Cluster expansion of a lattice gas on the Shastry–Sutherland lattice: how to share the energy among clusters

The infinite Shastry–Sutherland lattice has sites (1,−2), (−2,−1), (2,1), (−1,2), repeated with periods (6,0) and (0,6), with metric R² = x² + y². Each site has an occupation n = 0 or 1, and H = Σ V nᵢnⱼ + Σ W nᵢnⱼnₖ + Σ Y nᵢnⱼnₖnₗ − Σ μ nᵢ, counting each pair once, with couplings labelled by symmetry class. W₁ acts on every image of the triangle (2,1), (−1,2), (1,4) (1 per site). W₂ acts on every image of the right triangle (1,−2), (2,1), (−1,2) (2 per site). W₃ acts on every image of the triangle (4,−1), (2,1), (−1,2) (2 per site). Y acts on every image of the square (1,−2), (−2,−1), (2,1), (−1,2) (1/2 per site).

class | R² | example | pairs per site
1 | 8 | (4,−1) to (2,1) | 1/2
2 | 10 | (2,1) to (−1,2) | 2

Bound the ground-state energy per site, E₀, for (V₁, V₂, W₁, W₂, W₃, Y, μ) = (6, 2, −2, 1, −1, −1, 6), (5, 2, −2, −1, 1, 1, 8) and (10, 4, 3, −1, 1, −2, 19).

With spatial averages θ = ⟨n⟩, P = ⟨nᵢnⱼ⟩, T = ⟨nᵢnⱼnₖ⟩ and U = ⟨nᵢnⱼnₖnₗ⟩, the energy per site is E = (1/2)V₁P₁ + 2V₂P₂ + W₁T₁ + 2W₂T₂ + 2W₃T₃ + (1/2)YU − μθ. If a cluster's energy ε averages to E over its symmetry images, then E₀ ≥ min ε. Equal shares divide each coefficient by the number of such terms in the cluster. Optimized shares, from a linear program, move weight between terms that are congruent under the lattice's symmetries. Consistent marginals also allow differences of congruent products that are not in H, which average to zero too. Every bound is checked exactly on all states. The clusters need not be nested, and a site's letter also stands for its value.

sites | cluster | terms in θ, P₁, P₂, T₁, T₂, T₃, U | states up to symmetry
8 | a (−1,−4), b (1,−2), c (−2,−1), d (4,−1), e (−4,1), f (2,1), g (−1,2), k (1,4) | 8, 4, 8, 4, 4, 8, 1 | 70
9 | a (1,−2), b (−2,−1), c (4,−1), d (2,1), e (−1,2), f (5,2), g (1,4), k (−2,5), l (4,5) | 9, 2, 12, 4, 8, 4, 2 | 288
12 | a (2,−5), b (5,−4), c (1,−2), d (7,−2), e (−2,−1), f (4,−1), g (2,1), k (8,1), l (−1,2), m (5,2), o (1,4), p (4,5) | 12, 3, 16, 4, 16, 8, 4 | 1104

For (6, 2, −2, 1, −1, −1, 6), take particles only where 3x + 2y ≡ 1, 2, 4, 5, 10, 11, 14, 22, 23, 25, 26, 34, 37, 38 mod 42 (28-site cell). Its moments (θ, P₁, P₂, T₁, T₂, T₃, U) are (1/2, 3/14, 5/28, 1/14, 0, 1/7, 0), so E₀ ≤ −29/14. The table gives a lowest state of each cluster under equal shares, and its lower bounds. Gaps, in brackets, are relative to the ordering energy (a uniformly random configuration’s energy minus this one’s), −49/32 + 29/14 = 121/224.

sites | lowest state | equal | optimized | marginals
8 | 10011001 | −3 (172%) | −25/12 (2.2%) | −29/14
9 | 010100011 | −8/3 (110%) | −25/12 (2.2%) | −29/14
12 | 100011010011 | −11/4 (126%) | −25/12 (2.2%) | −29/14

So E₀ = −29/14. On 8 sites equal shares pick 10011001, which, averaged over the cluster's symmetries, gives ⟨b⟩ = 0 but ⟨a⟩ = 1, although these are congruent. On 8 sites optimized shares still allow 00100100 (1/3), 00110011 (1/3) and 10011111 (1/3), which give ⟨af⟩ = 1/3 but ⟨ad⟩ = 5/12.

For (5, 2, −2, −1, 1, 1, 8), take vacancies only where x − y ≡ 1, 11 mod 12 (8-site cell). Its moments are (3/4, 1/2, 1/2, 1/4, 1/2, 1/4, 1/2), so E₀ ≤ −7/2. Gaps, in brackets, are relative to the ordering energy, −83/32 + 7/2 = 29/32. Consistent marginals gain nothing over optimized shares on these clusters.

sites | lowest state | equal | optimized
8 | 10011001 | −4 (55%) | −7/2
9 | 110101111 | −44/9 (153%) | −7/2
12 | 101110110111 | −35/8 (97%) | −7/2

So E₀ = −7/2.

For (10, 4, 3, −1, 1, −2, 19), take vacancies only where 2x − y ≡ 0, 1, 3, 4 mod 10 (20-site cell). Its moments are (3/5, 1/5, 3/10, 0, 1/5, 1/10, 1/5), so E₀ ≤ −42/5. Gaps, in brackets, are relative to the ordering energy, −95/16 + 42/5 = 197/80. Consistent marginals gain nothing over optimized shares on these clusters.

sites | lowest state | equal | optimized
8 | 10011001 | −19/2 (45%) | −42/5
9 | 110101111 | −427/36 (141%) | −42/5
12 | 101110110111 | −43/4 (95%) | −42/5

So E₀ = −42/5.

The linear programs for the two largest clusters took 0.2 s on 9 sites and 0.5 s on 12 sites.